How much charge puts KF²⁷⁺'s 1sσ level at −312.5?

An electron in ℝ³ has H = −½Δ − λ(19/r_A + 9/r_B) in atomic units, with A and B fixed 0.08 apart. 1sσ is the lowest level with axial angular momentum 0. We enclose the coupling λ at which its energy is −312.5.

Bounds are rounded outwards (lower ones down, upper ones up), and the denominator ⟨P·WP⟩ is rounded down. Gaps come from the printed bounds.

Put ξ = (r_A+r_B)/0.08, η = (r_B−r_A)/0.08 and ψ = e^(−ξ)P(ξ,η). Times 2r_Ar_B, the equation becomes LP = λWP, with W = 2.24ξ + 0.8η ≥ 1.44 and
LP = −(ξ²−1)(P_ξξ − 2P_ξ) − 2ξ(P_ξ − P) − (1−η²)(P_ηη − P) + 2ηP_η.
L is symmetric for the weight e^(−2ξ), under which ξ and η are independent, with ⟨ξ⟩ = 3/2, ⟨ξ²⟩ = 5/2, ⟨ξ³⟩ = 19/4, ⟨ξ⁴⟩ = 21/2, ⟨η²⟩ = 1/3, ⟨η⁴⟩ = 1/5, ⟨η⁶⟩ = 1/7 and ⟨η⁸⟩ = 1/9.

λ is the lowest eigenvalue of this problem, and Temple's bound needs a floor ρ under the second. The values of 1/λ are the eigenvalues of the attraction relative to −½Δ + 312.5. For one charge Z they are (1/25)Z times 1 (once), 1/2, 1/3, …, from hydrogen's levels at m = 0. By Weyl's inequality, the sum's second is at most A's second plus B's first. So 1/λ₂ ≤ (19/25)(1/2) + (9/25)(1), and ρ = 50/37 will do. Adding the two top ones already gives λ ≥ 25/28.

L acts as
L(1) = 1 + 2ξ − η²,
L(η) = 3η + 2ξη − η³,
L(η²) = −2 + 7η² + 2ξη² − η⁴,
L(ξ) = −2 − ξ + 4ξ² − ξη²,
so P = 12 + ξ + 6η + 3η² has LP = 4 + 23ξ + 18η + 4ξ² + 12ξη + 9η² + 5ξη² − 6η³ − 3η⁴ and WP = 26.88ξ + 9.6η + 2.24ξ² + 14.24ξη + 4.8η² + 6.72ξη² + 2.4η³.
Then ⟨P·LP⟩/⟨P·WP⟩ ≈ 852.981/816.048, the mean, is between 1.0452 and 1.0453, so λ ≤ 1.0453. The residual f = LP − 1.05WP is
4 − 5.224ξ + 7.92η + 1.648ξ² − 2.952ξη + 3.96η² − 2.056ξη² − 8.52η³ − 3η⁴.
Averaged over η, f² is about 26.790 − 61.818ξ + 53.758ξ² − 19.477ξ³ + 2.7159ξ⁴, and its exact coefficients give ⟨f²⟩ ≤ 4.46. The variance is at most ⟨f²/W⟩/⟨P·WP⟩, and W ≥ 1.44 puts that under 4.46/(1.44×816.048) ≤ 0.00380. Temple's bound, mean − variance/(ρ − mean), is λ ≥ 1.0452 − 0.00380/(50/37 − 1.0453) ≥ 1.032.

Goerisch's device recovers what W ≥ 1.44 wastes: for any polynomial w, ⟨f²/W⟩ ≤ 2⟨fw⟩ − ⟨Ww²⟩ + ⟨(f−Ww)²⟩/1.44. From 3.10 at w = 0, the best w of degrees (0,1) in ξ and η gives 2.28 (λ ≥ 1.0360), (1,2) gives 1.75 (λ ≥ 1.0381), (1,4) gives 1.20 (λ ≥ 1.0403), (2,6) gives 1.04 (λ ≥ 1.0410) and (4,8) gives 0.999 (λ ≥ 1.0412).

At w = 0, dropping any term but the 12 from 12 + ξ + 6η + 3η² leaves [0.86, 1.09] without 6η, [0.94, 1.06] without 3η² and [1.020, 1.046] without ξ.

Lehmann's method maximizes Temple's bound over all P of given degrees in ξ and η, still with ρ = 50/37. The small w has the same degrees as P, and the large w, which the gap refers to, one more in ξ and two more in η. Each row raises whichever degree turns out to help more.
degrees | λ ≥ (small w) | λ ≥ (large w) | λ ≤ | gap/λ | time
(0,0) | 0.802 | 0.950 | 1.092 | 14% | 1 ms
(0,1) | 0.943 | 0.999 | 1.054 | 5.3% | 1 ms
(0,2) | 1.024 | 1.035 | 1.046 | 1.1% | 2 ms
(1,2) | 1.0386 | 1.0415 | 1.0446 | 0.30% | 7 ms
(1,3) | 1.04297 | 1.04367 | 1.04433 | 0.063% | 10 ms
(2,3) | 1.04389 | 1.04408 | 1.04428 | 0.019% | 20 ms
(2,4) | 1.044123 | 1.044198 | 1.044270 | 0.0069% | 40 ms
(3,4) | 1.044238 | 1.044252 | 1.044266 | 0.0013% | 60 ms
(4,4) | 1.0442573 | 1.0442613 | 1.0442656 | 0.00041% | 0.1 s

By scaling, charges 19 and 9 at the distance 0.08λ have the energy (−312.5)/λ². By the virial theorem, distance times energy falls as they part, so KF²⁷⁺ at 0.08 has 1sσ above (−312.5)/1.044261 ≥ −299.3.